Quantum Max Cut on a polyhedron of 6 triangles and 6 quadrilaterals, with weights

On 11 qubits, hᵢⱼ = (1 − SWAPᵢⱼ)/2 projects on a singlet. Bound the top eigenvalue λ of Σ w hᵢⱼ over the 21 edges:
w = 3 on 1–2, 1–5, 1–10, 2–3, 3–7, 5–6, 6–7, 7–8, 8–10
w = 1 on 2–4, 2–9, 3–4, 3–9, 4–5, 4–6, 5–11, 6–11, 8–9, 8–11, 9–10, 10–11

Bounds are rounded outwards (lower ones down, upper ones up). Percentages come from the printed bounds, and the share of λ that the matching achieves is rounded down.

Any state's score bounds λ from below. A maximum cut, {1,3,4,6,8,9,11} | {2,5,7,10}, misses 3–4, 3–9, 4–6, 6–11, 8–9, 8–11, and scores 33/2 as a product state. Singlets on the matching 1–10, 2–3, 5–6, 7–8 leave 1/4 on the other edges, and score 12 + 27/4 = 18.75.

From above, a star of d edges has Σh ≤ (d+1)/2, so the positive parts of 2⟨h⟩ − 1 form a fractional matching. Its dual, yᵢ + yⱼ ≥ w with y = 2 on {2,5,7,10} and 1 on {1,3,6,8} (0 elsewhere), gives λ ≤ (39 + 12)/2 = 25.5.

Squares of Hermitian operators are nonnegative, and expand by h² = h and {hᵢⱼ, hᵢₖ} = (hᵢⱼ + hᵢₖ − hⱼₖ)/2. Images are under the 12 symmetries generated by (4 9)(5 10)(6 8), (1 7)(2 3)(5 6)(8 10) and (2 5)(3 6)(9 11).
  (2 − (h₁,₂ + h₁,₅ + h₁,₁₀))² = 4 − 2(h₁,₂ + h₁,₅ + h₁,₁₀) − 0.5(h₂,₅ + h₂,₁₀ + h₅,₁₀), weight 180, 2 images
  (6 − 3h₁,₂ − 4h₂,₃ − (h₂,₄ + h₂,₉))² = 36 − 18h₁,₂ − 22h₂,₃ − 7(h₂,₄ + h₂,₉) − 6h₁,₃ − 1.5(h₁,₄ + h₁,₉) − 2(h₃,₄ + h₃,₉) − 0.5h₄,₉, weight 6, 6 images
  (3 − 2(h₂,₃ + h₂,₄ + h₃,₄))² = 9 − 6(h₂,₃ + h₂,₄ + h₃,₄), weight 17, 6 images
The weighted sum is ≥ 0, with constant 2×180×4 + 6×6×36 + 6×17×9 = 3654. Dropping non-edges, each coefficient of −h should reach 156w:
  1–2, 1–5, 1–10, 3–7, 6–7, 7–8: 180×2 + 6×18 = 468
  2–3, 5–6, 8–10: 2×6×22 + 2×17×6 = 468
  12 edges like 2–4: 6×7 + 6×2 + 17×6 = 156
So λ ≤ 3654/156 < 23.4231.

Diagonalization certifies 21.6038 ≤ λ ≤ 21.6039. Measured from the lower end, the stars are 18% off and these squares 8.4%. At level k of a hierarchy, a semidefinite program finds the best sum of squares of degree-k polynomials in Paulis or swaps:
  Pauli level 1 (10 moments): λ ≤ 31.5001, 46% off
  swap level 1 (116 moments): λ ≤ 22.3991, 3.7% off
  Pauli level 2 (116 moments, 0.1 s): λ ≤ 21.9374, 1.5% off
  swap level 1 plus products of two edges (588 moments, 2 s): λ ≤ 21.6134, 0.044% off

Uncertified ⟨h⟩ at swap level 1 (in brackets, the top eigenstate), for one edge of each symmetry class: 0.65 (0.63) on 1–2, 0.70 (0.78) on 2–3, 0.37 (0.27) on 2–4. The relaxation puts 12.096 on the 36 pairs within {1…8,10}, where a total spin ≥ 1/2 allows (9 − 1)(9 + 3)/8 = 12. That constraint with its symmetry images gives 22.3763, closing 3% of the gap.

Total spin 11/2 scores 0. For each lower total spin S, the top eigenvalue, and its bound from swap level 1 with ⟨hS²⟩ = S(S+1)⟨h⟩ imposed:
  S = 9/2, irrep [10,1], dimension 11 − 1 = 10: x/2 ≈ 7.646, where x² − 20x + 72 = 0; bound 7.665
  S = 7/2, irrep [9,2], dimension 55 − 11 = 44: 14.299; bound 14.684
  S = 5/2, irrep [8,3], dimension 165 − 55 = 110: 18.864; bound 19.325
  S = 3/2, irrep [7,4], dimension 330 − 165 = 165: 21.604; bound 21.964
  S = 1/2, irrep [6,5], dimension 462 − 330 = 132: 21.568; bound 22.336
Only S = 1/2 and 3/2 have bounds reaching λ.

By the printed squares alone, the matching achieves 18.75/23.4231 ≥ 80.0% of λ.